Testing the textbook uncertainty estimate for a Coulomb-plus-cubic potential in two dimensions

(a) A particle in two dimensions has H = −∇² + V with V = 2r³ − 6/r (ħ²/2m = 1). E₀ is its lowest energy. The kinetic energy here is at least 1/⟨r²⟩. Let C be the minimum over s > 0 of F = 1/s² + V(s). Prove or refute the claim E₀ ≥ C.
(b) E₀ is its lowest energy with angular momentum ℓ = 1. The kinetic energy here is at least 4/⟨r²⟩. Let C be the minimum over s > 0 of F = 4/s² + V(s). The rest is as in (a).
(c) E₀ is its lowest energy with angular momentum ℓ = 3. The kinetic energy here is at least 16/⟨r²⟩. Let C be the minimum over s > 0 of F = 16/s² + V(s). The rest is as in (a).

Bounds, including those on C, are rounded outwards (lower ones down, upper ones up). Gaps and percentages come from the rounded numbers as printed.

(a) The ground state has no node, so work among radial states. Here ∇²ψ = ψ″ + ψ′/r, with weight r.

Jensen's inequality would settle it if V were convex in r², but −6/r is concave in it. Here F = 2s³ − 6/s + 1/s², and
  s²(F + 9) = 2s⁵ + 9s² − 6s + 1 = 9(s − 1/3)² + 2s⁵ ≥ 0
while F(1/3) = 2/27 − 18 + 9 = −241/27 < −8.9259. So C is at most that, and at least −9.

The state ψ = e^(−ar) has ⟨rⁿ⁺¹⟩/⟨rⁿ⟩ = (n + 2)/(2a), and kinetic energy a². So ⟨H⟩ = a² + 6/a³ − 12a, which has a minimum near a = 6.01, and a = 6 gives E₀ ≤ 36 + 1/36 − 72 = −1295/36 < −35.9722. That is less than C, so the claim is false.

A valid lower bound. For real W(r), integrating ‖ψ′ + Wψ‖² by parts gives H = A†A + U, with A = d/dr + W and U = V + div W − W², where div W = W′ + W/r (it is enough to treat ψ that vanish near r = 0). As A†A ≥ 0, E₀ ≥ inf U, and a number lies under U if the difference can be written with no negative term. With W = a, U = 2r³ − a² + (a − 6)/r, and inf U is largest near a = 6.00. For W = 6,
  div W = 6/r and W² = 36
  U = 2r³ − 36
  U + 36 = 2r³ ≥ 0
so E₀ ≥ −36.

So −36.0000 ≤ E₀ ≤ −35.9722, a gap of 0.077% of the kinetic energy (36.1). Numerically (uncertified) E₀ ≈ −35.97239. On the same scale the lower bound misses it by 0.076%, and the upper by 0.00053%. C ≈ −8.92723 lies above the numerical E₀ by 75% of that scale.

(b) Writing ψ = re^(iθ)f(r) makes f a radial function in 4 dimensions, with ∇²f = f″ + 3f′/r and weight r³.

Jensen's inequality would settle it if V were convex in r², but −6/r is concave in it. Here F = 2s³ − 6/s + 4/s², and
  s²(F + 1/3) = 2s⁵ + s²/3 − 6s + 4 = s(s − 5/6)²(2s² + 10s/3 + 25/6) + (134/27)(s − 1921/2144)² + 14591/926208 ≥ 0
while F(5/6) = 125/108 − 36/5 + 144/25 = −763/2700 < −0.28. So C is at most that, and at least −1/3 > −0.34.

The state f = e^(−ar) has ⟨rⁿ⁺¹⟩/⟨rⁿ⟩ = (n + 4)/(2a), and kinetic energy a². So ⟨H⟩ = a² + 30/a³ − 4a, which has a minimum near a = 2.77, and a = 3 gives E₀ ≤ 9 + 10/9 − 12 = −17/9 < −1.88. That is less than C, so the claim is false.

A valid lower bound. For real W(r), integrating ‖f′ + Wf‖² by parts gives H = A†A + U, with A = d/dr + W and U = V + div W − W², where div W = W′ + 3W/r (it is enough to treat f that vanish near r = 0). With W = kr + b + a/r, U = 2r³ − k²r² − 2bkr − 2ak − b² + 4k + (−2ab + 3b − 6)/r + (2a − a²)/r², and inf U is largest near a = 0.0899, b = 1.56 and k = 1.19. For W = 7r/6 + 19/12 + 1/(12r),
  div W = 14/3 + 19/(4r) + 1/(6r²) and W² = 49r²/36 + 133r/36 + 389/144 + 19/(72r) + 1/(144r²)
  U = 2r³ − 49r²/36 − 133r/36 + 283/144 − 109/(72r) + 23/(144r²)
  r²(U + 1463/576) = 2r⁵ − 49r⁴/36 − 133r³/36 + 865r²/192 − 109r/72 + 23/144 = (r − 1/4)²[(r − 1)²(2r + 257/216) + (529/216)(r − 17/23)²] + 1/576 ≥ 0
so E₀ ≥ −1463/576 > −2.54.

So −2.54 ≤ E₀ ≤ −1.88, a gap of 9.4% of the kinetic energy (6.99). Numerically (uncertified) E₀ ≈ −2.285. On the same scale the lower bound misses it by 3.6%, and the upper by 5.8%. C ≈ −0.296 lies above the numerical E₀ by 28% of that scale.

(c) Writing ψ = r³e^(3iθ)f(r) makes f a radial function in 8 dimensions, with ∇²f = f″ + 7f′/r and weight r⁷.

Jensen's inequality would settle it if V were convex in r², but −6/r is concave in it. Here F = 2s³ − 6/s + 16/s², and
  s²(F − 369/40) = 2s⁵ − 369s²/40 − 6s + 16 = (s − 4/3)²(2s³ + 16s²/3 + 32s/3 + 73/102) + (165649/18360)(s − 520/407)² ≥ 0
while F(4/3) = 128/27 − 9/2 + 9 = 499/54 < 9.241. So C is at most that, and at least 369/40 = 9.225.

The state f = e^(−a²r²/2) has ⟨rⁿ⁺²⟩/⟨rⁿ⟩ = (n + 8)/(2a²) and ⟨r⟩ = 35√π/(32a), and kinetic energy 4a². So ⟨H⟩ = 4a² + 315√π/(32a³) − 15√π·a/8, which has a minimum near a = 1.55, and a = 25/16 gives E₀ ≤ 625/64 + 8064√π/3125 − 375√π/128 < 9.147. That is less than C, so the claim is false.

A valid lower bound. For real W(r), integrating ‖f′ + Wf‖² by parts gives H = A†A + U, with A = d/dr + W and U = V + div W − W², where div W = W′ + 7W/r (it is enough to treat f that vanish near r = 0). With W = kr + b + a/r, U = 2r³ − k²r² − 2bkr − 2ak − b² + 8k + (−2ab + 7b − 6)/r + (6a − a²)/r², and inf U is largest near a = 0.685, b = −0.840 and k = 2.61. For W = 13r/5 − 41/50 + 17/(25r),
  div W = 104/5 − 287/(50r) + 102/(25r²) and W² = 169r²/25 − 533r/125 + 10521/2500 − 697/(625r) + 289/(625r²)
  U = 2r³ − 169r²/25 + 533r/125 + 41479/2500 − 13281/(1250r) + 2261/(625r²)
  r²(U − 226/25) = 2r⁵ − 169r⁴/25 + 533r³/125 + 18879r²/2500 − 13281r/1250 + 2261/625 = (r − 4/5)²[2r(r − 3/2)² + (61/25)(r − 1803/1220)² + 6538/221125] + (38291/290000)(r − 352/295)² ≥ 0
so E₀ ≥ 226/25 = 9.04.

So 9.040 ≤ E₀ ≤ 9.147, a gap of 1.1% of the kinetic energy (9.62). Numerically (uncertified) E₀ ≈ 9.1382. On the same scale the lower bound misses it by 1.0%, and the upper by 0.091%. C ≈ 9.2372 lies above the numerical E₀ by 1.0% of that scale.